Completing the square for a quartic potential on the line

(a) A particle on the line has H = −d²/dx² + V with V = 4x⁴ + 2|x|³ − x²/2 (ħ²/2m = 1). E₀ is its lowest energy. Bound E₀ from below by factorizing H, and from above by a trial state.
(b) As in (a), with V = 4x⁴ + 2|x|³ − 2x².
(c) As in (a), with V = 4x⁴ + 2|x|³ − 4x².

Bounds are rounded outwards (lower ones down, upper ones up). Gaps, and the percentages by which bounds miss, come from the rounded numbers as printed.

(a) The ground state has no node, so work among even states. By symmetry all formulas are written for x > 0.

For real W(x), integrating ‖ψ′ + Wψ‖² by parts gives H = A†A + U, with A = d/dx + W and U = V + W′ − W² (W(0) = 0 leaves no boundary term). As A†A ≥ 0, E₀ ≥ inf U, and a number lies under U if the difference can be written with no negative term.

With W = ax, U = 4x⁴ + 2x³ − (a² + 1/2)x² + a, and inf U is largest near a = 1.81. For W = 2x,
  W′ = 2 and W² = 4x²
  U = 4x⁴ + 2x³ − 9x²/2 + 2
  U − 53/40 = 4x⁴ + 2x³ − 9x²/2 + 27/40 = (x − 3/5)²(4x² + 34x/5 + 3/50) + (54/25)(x − 11/20)² ≥ 0
so E₀ ≥ 53/40 = 1.325.

With W = bx² + ax, U = (4 − b²)x⁴ + (2 − 2ab)x³ − (a² + 1/2)x² + 2bx + a, and inf U is largest near a = 1.71 and b = 0.816. For W = 4x²/5 + 17x/10,
  W′ = 8x/5 + 17/10 and W² = 16x⁴/25 + 68x³/25 + 289x²/100
  U = 84x⁴/25 − 18x³/25 − 339x²/100 + 8x/5 + 17/10
  U − 17/10 = 84x⁴/25 − 18x³/25 − 339x²/100 + 8x/5 = x(x − 2/3)²(84x/25 + 3907/1120) + (1521/5600)x(x − 50/117)² ≥ 0
so E₀ ≥ 17/10 = 1.7.

Upper bound. The mean energy of any trial state is at least E₀. The state ψ = e^(−a²x²/2) has ⟨xⁿ⁺²⟩/⟨xⁿ⟩ = (n + 1)/(2a²) and ⟨x⟩ = 1/(√π·a), and kinetic energy a²/2. So ⟨H⟩ = a²/2 + 3/a⁴ + 2/(√π·a³) − 1/(4a²), which has a minimum near a = 1.59, and a = 8/5 gives E₀ ≤ 32/25 + 1875/4096 + 125/(256√π) − 25/256 < 1.916.

So 1.700 ≤ E₀ ≤ 1.916, a gap of 11% of the zero-point energy (1.89). Numerically (uncertified) E₀ ≈ 1.8831. On the same scale the lower bounds 1.325 and 1.700 miss it by 30% and 9.7%, and the upper by 1.7%. In the numerical state, and for the last W, ⟨A†A⟩ makes up 6% of E₀ − 17/10 and ⟨U − 17/10⟩ the other 94%.

(b) With W = ax, U = 4x⁴ + 2x³ − (a² + 2)x² + a, and inf U is largest near a = 1.53. For W = 3x/2,
  W′ = 3/2 and W² = 9x²/4
  U = 4x⁴ + 2x³ − 17x²/4 + 3/2
  U − 5/6 = 4x⁴ + 2x³ − 17x²/4 + 2/3 = (x − 7/12)²(4x² + 20x/3 + 96/49) + 61x²/294 + 13x/756 ≥ 0
so E₀ ≥ 5/6 > 0.833.

With W = bx² + ax, U = (4 − b²)x⁴ + (2 − 2ab)x³ − (a² + 2)x² + 2bx + a, and inf U is largest near a = 1.35 and b = 0.944. For W = x² + 4x/3,
  W′ = 2x + 4/3 and W² = x⁴ + 8x³/3 + 16x²/9
  U = 3x⁴ − 2x³/3 − 34x²/9 + 2x + 4/3
  U − 4/3 = 3x⁴ − 2x³/3 − 34x²/9 + 2x = x(x − 2/3)²(3x + 11/6) + (3/2)x(x − 8/9)² ≥ 0
so E₀ ≥ 4/3 > 1.333.

Upper bound. The state ψ = e^(−a²x²/2) has ⟨xⁿ⁺²⟩/⟨xⁿ⟩ = (n + 1)/(2a²) and ⟨x⟩ = 1/(√π·a), and kinetic energy a²/2. So ⟨H⟩ = a²/2 + 3/a⁴ + 2/(√π·a³) − 1/a², which has a minimum near a = 1.52, and a = 3/2 gives E₀ ≤ 9/8 + 16/27 + 16/(27√π) − 4/9 < 1.608.

So 1.333 ≤ E₀ ≤ 1.608, a gap of 17% of the zero-point energy (1.66). Numerically (uncertified) E₀ ≈ 1.5593. On the same scale the lower bounds 0.833 and 1.333 miss it by 44% and 14%, and the upper by 2.9%. In the numerical state, and for the last W, ⟨A†A⟩ makes up 4% of E₀ − 4/3 and ⟨U − 4/3⟩ the other 96%.

(c) With W = ax, U = 4x⁴ + 2x³ − (a² + 4)x² + a, and inf U is largest near a = 1.17. For W = x,
  W′ = 1 and W² = x²
  U = 4x⁴ + 2x³ − 5x² + 1
  U − 1/8 = 4x⁴ + 2x³ − 5x² + 7/8 = (x − 5/8)²(4x² + 7x + 35/16) + 21/1024 ≥ 0
so E₀ ≥ 1/8 > 0.12.

With W = bx² + ax, U = (4 − b²)x⁴ + (2 − 2ab)x³ − (a² + 4)x² + 2bx + a, and inf U is largest near a = 0.817 and b = 1.18. For W = 6x²/5 + 4x/5,
  W′ = 12x/5 + 4/5 and W² = 36x⁴/25 + 48x³/25 + 16x²/25
  U = 64x⁴/25 + 2x³/25 − 116x²/25 + 12x/5 + 4/5
  U − 4/5 = 64x⁴/25 + 2x³/25 − 116x²/25 + 12x/5 = x(x − 2/3)²(64x/25 + 97/255) + (1323/425)x(x − 160/189)² ≥ 0
so E₀ ≥ 4/5 = 0.8.

Upper bound. The state ψ = e^(−a²x²/2) has ⟨xⁿ⁺²⟩/⟨xⁿ⟩ = (n + 1)/(2a²) and ⟨x⟩ = 1/(√π·a), and kinetic energy a²/2. So ⟨H⟩ = a²/2 + 3/a⁴ + 2/(√π·a³) − 2/a², which has a minimum near a = 1.43, and a = 3/2 gives E₀ ≤ 9/8 + 16/27 + 16/(27√π) − 8/9 < 1.17.

So 0.80 ≤ E₀ ≤ 1.17, a gap of 23% of the zero-point energy (1.58). Numerically (uncertified) E₀ ≈ 1.068. On the same scale the lower bounds 0.12 and 0.80 miss it by 60% and 17%, and the upper by 6.5%. In the numerical state, and for the last W, ⟨A†A⟩ makes up 4% of E₀ − 4/5 and ⟨U − 4/5⟩ the other 96%.